A local average in the Ising antiferromagnet in a field on the square–hexagon–dodecagon lattice

The infinite square–hexagon–dodecagon lattice has sites A to L in each cell (x,y). The bonds are A–B, A–C, A–L(0,−1), B–D, B–K(1,−1), C–D, C–E, D–F, E–G, E–H, F–I, F–J, G–J(−1,0), G–K, H–I, H–K, I–L, J–L and their translates, where a bare letter means cell 0. Each site has a spin + or −, and δᵢⱼ is 1 for equal spins and 0 otherwise, while uᵢ is 1 for + and 0 for −. The Boltzmann weight has a factor (1/3)^δᵢⱼ for each bond and 5^uᵢ for each site. Up to a shift of the energy's zero, that is H = −ΣJσᵢσⱼ − hΣσᵢ with βJ = −0.549 and βh = 0.805. Bound ⟨uᵢ⟩ on site L, averaged over the lattice's symmetries, in any periodic Gibbs state.

Bounds are rounded outwards (lower ones down, upper ones up), and the gaps between them come from the printed numbers.

Averaging over lattice symmetries keeps a state Gibbs. In a Gibbs state any finite set of free sites has Boltzmann probabilities given its boundary (the Dobrushin–Lanford–Ruelle equations), but the boundary's distribution is unknown. So any quantity's average lies between its least and greatest conditional mean, and terms that average to zero by symmetry may be added to it first. The tables give these conditional means, with one boundary state for each distinct row of means, and in each ⟨X⟩ is the wanted average.

Let site 0 = A be free, with the boundary 1 = B, 2 = C, 3 = L(0,−1). Take X = u₀ and Y = (u₁ + u₂ + u₃)/3. By symmetry ⟨X⟩ = ⟨Y⟩.
boundary | odds +:− | X | Y | X − (5/11)(X − Y) | X − (1/2)(X − Y)
+++ | 5:27 | 5/32 | 1 | 95/176 | 0.578
++− | 5:3 | 5/8 | 2/3 | 0.644 | 31/48
+−− | 15:1 | 15/16 | 1/3 | 0.663 | 0.635
−−− | 135:1 | 135/136 | 0 | 0.541 | 0.496
X − (5/11)(X − Y) is least at +++, so ⟨X⟩ ≥ 95/176. X − (1/2)(X − Y) is greatest at ++−, so ⟨X⟩ ≤ 31/48.

Let sites 0 = A and 1 = B be free, with the boundary 2 = C, 3 = L(0,−1), 4 = D, 5 = K(1,−1). Take X = (u₀ + u₁)/2, Y = (u₂ + u₃ + u₄ + u₅)/4, V = δ₀₁ and W = δ₂₄. By symmetry ⟨X⟩ = ⟨Y⟩ and ⟨V⟩ = ⟨W⟩.
boundary | odds ++:+−:−+:−− | X | Y | V | W | X − (4/13)(X − Y) + (1/18)(V − W) | X − (4/11)(X − Y)
++++ | 25:135:135:81 | 20/47 | 1 | 53/188 | 1 | 0.562 | 0.634
+++− | 25:15:135:9 | 25/46 | 3/4 | 17/92 | 1 | 0.562 | 0.619
++−+ | 25:15:135:9 | 25/46 | 3/4 | 17/92 | 0 | 0.617 | 0.619
++−− | 75:5:405:3 | 35/61 | 1/2 | 39/244 | 0 | 0.55995 | 0.547
+−+− | 25:15:15:1 | 5/7 | 1/2 | 13/28 | 1 | 0.619 | 7/11
+−−+ | 25:15:15:1 | 5/7 | 1/2 | 13/28 | 0 | 0.674 | 7/11
+−−− | 225:15:135:1 | 75/94 | 1/4 | 113/188 | 0 | 0.663 | 0.599
−+−− | 225:15:135:1 | 75/94 | 1/4 | 113/188 | 1 | 0.607 | 0.599
−−−− | 2025:135:135:1 | 270/287 | 0 | 0.882 | 1 | 0.645 | 0.599
X − (4/13)(X − Y) + (1/18)(V − W) is least at ++−−, so ⟨X⟩ ≥ 0.5599. X − (4/11)(X − Y) is greatest at +−+− and +−−+, so ⟨X⟩ ≤ 7/11.

Let sites 0 = A, 1 = B and 2 = C be free, with the boundary 3 = L(0,−1), 4 = D, 5 = K(1,−1), 6 = E. Take X = u₀, Y = u₁, V = (u₁ + u₂ + u₃ + u₄ + u₅ + u₆)/6 and W = u₆. By symmetry ⟨X⟩ = ⟨Y⟩, ⟨X⟩ = ⟨V⟩ and ⟨Y⟩ = ⟨W⟩.
boundary | X | Y | V | W | X − (8/29)(X − Y) − (5/16)(X − V) + (3/44)(Y − W) | X − (3/23)(X − Y) − (17/31)(X − V) + (3/35)(Y − W)
++++ | 80/107 | 235/856 | 649/856 | 1 | 0.571 | 0.630
+++− | 10/19 | 115/304 | 631/912 | 0 | 0.563 | 0.63023
++−+ | 10/19 | 235/304 | 631/912 | 1 | 0.631 | 0.630
++−− | 5/17 | 115/136 | 251/408 | 0 | 0.604 | 0.615
+−++ | 5/17 | 115/136 | 319/408 | 1 | 0.588 | 0.620
+−+− | 5/22 | 305/352 | 0.641 | 0 | 0.592 | 0.612
+−−+ | 5/22 | 345/352 | 0.641 | 1 | 0.563 | 0.551
+−−− | 60/349 | 0.9832 | 0.4944 | 0 | 0.564 | 0.539
−+++ | 80/83 | 115/664 | 0.55773 | 1 | 0.56245 | 0.567
−++− | 10/11 | 35/176 | 251/528 | 0 | 0.591 | 0.596
−+−+ | 10/11 | 115/176 | 251/528 | 1 | 0.679 | 0.608
−+−− | 15/19 | 105/152 | 181/456 | 0 | 0.687 | 0.621
−−++ | 15/19 | 105/152 | 257/456 | 1 | 0.671 | 0.626
−−+− | 45/62 | 705/992 | 0.444 | 0 | 0.682 | 0.630
−−−+ | 45/62 | 945/992 | 0.444 | 1 | 0.697 | 0.597
−−−− | 540/829 | 0.957 | 0.319 | 0 | 0.697 | 0.591
X − (8/29)(X − Y) − (5/16)(X − V) + (3/44)(Y − W) is least at −+++, so ⟨X⟩ ≥ 0.5624. X − (3/23)(X − Y) − (17/31)(X − V) + (3/35)(Y − W) is greatest at +++−, so ⟨X⟩ ≤ 0.6303.

Using every such identity gives a linear program for the boundary states' probabilities. Each row below adds one set of free sites, which replaces any that it contains. Gaps are relative to |⟨uᵢ⟩ − 1/2|, the distance from random states, which is 0.0965 at the last row's midpoint.
region added | unknowns | ⟨uᵢ⟩ ≥ | ⟨uᵢ⟩ ≤ | gap | time
each single site | 8 | 0.540 | 0.646 | 110% | 0.01 s
A, B | 10 | 0.563 | 0.633 | 73% | <0.01 s
A, C | 20 | 0.567 | 0.633 | 68% | 0.01 s
L(0,−1), A | 30 | 0.569 | 0.633 | 66% | 0.02 s
A, B, C | 26 | 0.572 | 0.620 | 50% | 0.02 s
K(1,−1), A, B | 48 | 0.573 | 0.618 | 47% | 0.04 s
A, B, C, D | 39 | 0.573 | 0.618 | 47% | 0.02 s
A, B, C, D, E | 32 | 0.583 | 0.610 | 28% | 0.02 s
J(0,−1), L(0,−1), G(1,−1), K(1,−1), A, B | 48 | 0.584 | 0.610 | 27% | 0.04 s
A, B, C, D, E, F, H | 80 | 0.586 | 0.607 | 22% | 0.1 s

In row 10, the range is [0.232, 0.902] from one region and its own symmetries alone, [0.582, 0.610] with identities between single sites and [0.585, 0.607] with those between pairs. With the weight (1/3)^(δᵢⱼ) changed to w^(δᵢⱼ), row 10 gives [0.505, 0.550] at w = 1/8, [0.522, 0.568] at w = 1/5, [0.661, 0.665] at w = 1/2 and [0.724, 0.725] at w = 2/3.